Ising model on the oblique lattice, with J₁, J₂, J₃, J₄, J₅ and J₆

The infinite oblique lattice consists of the integer points (x, y), with metric R² = 3x² + 2xy + 4y². Each site has a spin σ = ±1, and H = Σ J σᵢσⱼ, counting each pair once, with couplings labelled by symmetry class.

class | R² | example | pairs per site
1 | 3 | (0,0) to (1,0) | 1
2 | 4 | (0,0) to (0,1) | 1
3 | 5 | (1,0) to (0,1) | 1
4 | 9 | (0,0) to (1,1) | 1
5 | 12 | (2,0) to (0,1), no site at its midpoint | 1
6 | 15 | (1,0) to (0,2) | 1

Bound the ground-state energy per site, E₀, for (J₁, J₂, J₃, J₄, J₅, J₆) = (−3, 2, −1, −1, 1, 1), (−5, 3, −2, 1, −1, 1), (20, 16, −7, 13, −12, −6), (−6, −3, 3, −2, 2, 2) and (4, −3, −3, 2, 2, −1).

With spatial averages C = ⟨σᵢσⱼ⟩, the energy per site is E = J₁C₁ + J₂C₂ + J₃C₃ + J₄C₄ + J₅C₅ + J₆C₆. An inequality that holds in every state of a small cluster can be averaged over all the cluster's symmetry images. That makes it a linear constraint on these moments in any configuration, periodic or not. Below, a, b, c, … are the values on a cluster's sites, in order, and brackets give the classes of their pairs. Each step adds a constraint that the last optimum violates, and minimizes E again. The steps were picked from a wider search, with the final certificate known.

For (−3, 2, −1, −1, 1, 1), E = −3C₁ + 2C₂ − C₃ − C₄ + C₅ + C₆. Term by term, E ≥ −9 at the moments (C₁, C₂, C₃, C₄, C₅, C₆) = (1, −1, 1, 1, −1, −1).
On the triangle a (1,0), b (2,0), c (0,1) [ab in class 1; ac in 3; bc in 5], ⟨(b+c−a)²⟩ = 3 − 2C₁ − 2C₃ + 2C₅ ≥ 1, as the sum is odd, so L₁ = 1 − C₁ − C₃ + C₅ ≥ 0. It was −2 at the last optimum; now linear programming gives E ≥ −7 at (1, −1, 1, 1, 1, −1).
On the triangle a (0,0), b (1,0), c (1,1) [ab in 1; bc in 2; ac in 4], (b+c−a)² ≥ 1 gives L₂ = 1 − C₁ + C₂ − C₄ ≥ 0. It was −2; now E ≥ −5 at (1, −1, 1, −1, 1, −1).
On (0,0), (1,0), (0,1) [ab in 1; ac in 2; bc in 3], (a−b+c)² ≥ 1 gives L₃ = 1 − C₁ + C₂ − C₃ ≥ 0. It was −2, but (1, −1, −1, −1, −1, −1) still reaches −5.
On (2,0), (0,1), (1,2) [bc in 4; ab in 5; ac in 6], (a+b+c)² ≥ 1 gives L₄ = 1 + C₄ + C₅ + C₆ ≥ 0. It was −2; now E ≥ −4 at (1, 0, 0, 0, 0, −1).
The certificate is E + 4 = (1/2)L₁ + (3/2)L₂ + (1/2)L₃ + (1/2)L₄ + (1/2)(1 − C₁) + (1/2)(1 + C₆), in which no term is negative. From above, a search of periodic cells suggests σ = −1 only where y ≡ 0, 1 mod 4 (4-site cell). Per cell 0 of 4, 2 of 4, 2 of 4, 2 of 4, 2 of 4 and 4 of 4 pairs are antiparallel, which matches the optimum, so E₀ = −4.
Relative to the ordering energy (a uniformly random configuration’s energy minus this one’s), 4, the gap went 125%, 75%, 25%, 25%, 0, and dropping one constraint reopens it to 25% (L₁), 75% (L₂), 25% (L₃) or 25% (L₄). For general couplings the multipliers are (J₅ − J₂ − J₃ − J₄)/2 on L₁, (J₂ + J₃ − J₄ + J₅)/2 on L₂, (J₂ − J₃ + J₄ − J₅)/2 on L₃, (J₂ + J₃ + J₄ + J₅)/2 on L₄, (J₃ + J₄ − 2J₁ − J₂ − J₅)/2 on (1 − C₁) and (2J₆ − J₂ − J₃ − J₄ − J₅)/2 on (1 + C₆). Varying J₆ alone, the proof holds for J₆ ≥ 1/2. Below 1/2 the structure is beaten by σ = −1 only where y ≡ 0 mod 2 (2-site cell), with moments (1, −1, −1, −1, −1, 1).

For (−5, 3, −2, 1, −1, 1), E = −5C₁ + 3C₂ − 2C₃ + C₄ − C₅ + C₆. With L₁ to L₄, E ≥ −9 at (1, −1, −1, −1, 1, −1).
On the sites of L₁, (a−b+c)² ≥ 1 gives L₅ = 1 − C₁ + C₃ − C₅ ≥ 0. It was −2; now E ≥ −7 at (1, 1, 1, −1, 1, −1).
On (1,0), (0,1), (0,2) [bc in 2; ab in 3; ac in 6], (a−b+c)² ≥ 1 gives L₆ = 1 − C₂ − C₃ + C₆ ≥ 0. It was −2; now E ≥ −19/3 at (1, 1/3, 1/3, −1, 1/3, −1/3).
The certificate is E + 19/3 = (10/3)L₃ + (2/3)L₄ + (5/3)L₅ + (1/3)L₆ + (1/3)(1 + C₄). Take σ = −1 only where x + 2y ≡ 0, 1, 2 mod 6 (6-site cell). Per cell 2 of 6, 4 of 6, 2 of 6, 6 of 6, 0 of 6 and 6 of 6 pairs are antiparallel, and the moments are (1/3, −1/3, 1/3, −1, 1, −1), so E₀ = −19/3.
Relative to the ordering energy, 19/3, the gap went 42%, 11%, 0, and dropping one constraint reopens it to 105% (L₃), 11% (L₄), 42% (L₅) or 11% (L₆). The simpler choice of σ = −1 only where y ≡ 0, 1 mod 4 (4-site cell) has moments (1, 0, 0, 0, 0, −1), so the certificate's nonzero term is 1 + C₄ = 1, and it lies (1/3)·1 = 1/3 above the lower bound.

For (20, 16, −7, 13, −12, −6), E = 20C₁ + 16C₂ − 7C₃ + 13C₄ − 12C₅ − 6C₆. With L₁ to L₆, E ≥ −74 at (−1, −1, 1, −1, 1, 1).
On the sites of L₂, (a+b+c)² ≥ 1 gives L₇ = 1 + C₁ + C₂ + C₄ ≥ 0. It was −2; now E ≥ −48 at (−1, −1, 1, 1, 1, 1).
On the sites of L₁, (a+b−c)² ≥ 1 gives L₈ = 1 + C₁ − C₃ − C₅ ≥ 0. It was −2; now E ≥ −34 at (−1, −1, −1, 1, 1, 1).
On the sites of L₃, (a+b+c)² ≥ 1 gives L₉ = 1 + C₁ + C₂ + C₃ ≥ 0. It was −2, but (0, −1, 0, 0, 1, 1) still reaches −34.
On the sites of L₄, (b+c−a)² ≥ 1 gives L₁₀ = 1 + C₄ − C₅ − C₆ ≥ 0. It was −1; now E ≥ −92/3 at (−1/3, −1, 1/3, 1/3, 1/3, 1).
On the sites of L₆, (b+c−a)² ≥ 1 gives L₁₁ = 1 + C₂ − C₃ − C₆ ≥ 0. It was −4/3; now E ≥ −28 at (0, −1, 0, 0, 1, 0).
The certificate is E + 28 = 9L₇ + 8L₈ + 3L₉ + 4L₁₀ + 2L₁₁ + 2(1 + C₂). Take σ = −1 only where x + 2y ≡ 0, 1 mod 4 (4-site cell). Per cell 2 of 4, 4 of 4, 2 of 4, 2 of 4, 0 of 4 and 2 of 4 pairs are antiparallel, which matches the optimum, so E₀ = −28.
Relative to the ordering energy, 28, the gap went 164%, 71%, 21%, 21%, 9.5%, 0, and dropping one constraint reopens it to 43% (L₇), 39% (L₈), 21% (L₉), 14% (L₁₀) or 9.5% (L₁₁). As C₃ = −(1/4)L₇ − (1/4)L₈ + (1/2)L₉ + (1/4)L₁₀ − (1/4)L₁₁, any configuration within ε of E₀ has −(1/8)ε ≤ C₃ ≤ (1/6)ε.

For (−6, −3, 3, −2, 2, 2), E = −6C₁ − 3C₂ + 3C₃ − 2C₄ + 2C₅ + 2C₆. With L₁ to L₁₁, E ≥ −18 at (1, 1, −1, 1, −1, −1).
On the sites of L₃, (b+c−a)² ≥ 1 gives L₁₂ = 1 − C₁ − C₂ + C₃ ≥ 0. It was −2; now E ≥ −10 at (1/3, 1/3, −1/3, 1, −1, −1).
The certificate is E + 10 = L₁ + L₂ + 4L₁₂ + (1 − C₄) + (1 + C₅) + 2(1 + C₆). Take σ = −1 only where x − y ≡ 0, 1, 2 mod 6 (6-site cell). Per cell 2 of 6, 2 of 6, 4 of 6, 0 of 6, 6 of 6 and 6 of 6 pairs are antiparallel, which matches the optimum, so E₀ = −10.
Relative to the ordering energy, 10, the gap went 80%, 0, and dropping one constraint reopens it to 20% (L₂) or 80% (L₁₂). Dropping just L₁ costs nothing. For general couplings the multipliers are (−J₁ − J₂ − 2J₃)/3 on L₁, (2J₂ + J₃ − J₁)/3 on L₂, (J₃ − J₁ − J₂)/3 on L₁₂, (J₁ − 2J₂ − J₃ − 3J₄)/3 on (1 − C₄), (J₁ + J₂ + 2J₃ + 3J₅)/3 on (1 + C₅) and J₆ on (1 + C₆). Varying J₅ alone, the proof holds for J₅ ≥ 1.

For (4, −3, −3, 2, 2, −1), E = 4C₁ − 3C₂ − 3C₃ + 2C₄ + 2C₅ − C₆. With L₁ to L₁₂, E ≥ −15 at (−1, 1, 1, −1, −1, 1).
On the sites of L₃, (a+b−c)² ≥ 1 gives L₁₃ = 1 + C₁ − C₂ − C₃ ≥ 0. It was −2; now E ≥ −9 at (−1, 1, −1, −1, −1, 1).
On the sites of L₆, (a+b−c)² ≥ 1 gives L₁₄ = 1 − C₂ + C₃ − C₆ ≥ 0. It was −2; now E ≥ −25/3 at (−1/3, 1/3, 1/3, −1, −1, 1).
The certificate is E + 25/3 = (2/3)L₇ + (10/3)L₁₃ + (1/3)L₁₄ + (4/3)(1 + C₄) + 2(1 + C₅) + (2/3)(1 − C₆). Take σ = −1 only where 2x + y ≡ 0, 1, 2 mod 6 (6-site cell). Per cell 4 of 6, 2 of 6, 2 of 6, 6 of 6, 6 of 6 and 0 of 6 pairs are antiparallel, which matches the optimum, so E₀ = −25/3.
Relative to the ordering energy, 25/3, the gap went 80%, 8.0%, 0, and dropping one constraint reopens it to 8.0% (L₇), 80% (L₁₃) or 8.0% (L₁₄). As C₃ = 1/3 + (1/3)L₇ − (1/3)L₁₃ + (2/3)L₁₄ − (1/3)(1 + C₄) − (2/3)(1 − C₆), any configuration within ε of E₀ has 1/3 − ε ≤ C₃ ≤ 1/3 + 2ε.

The searches whose results were kept took 0.4 s.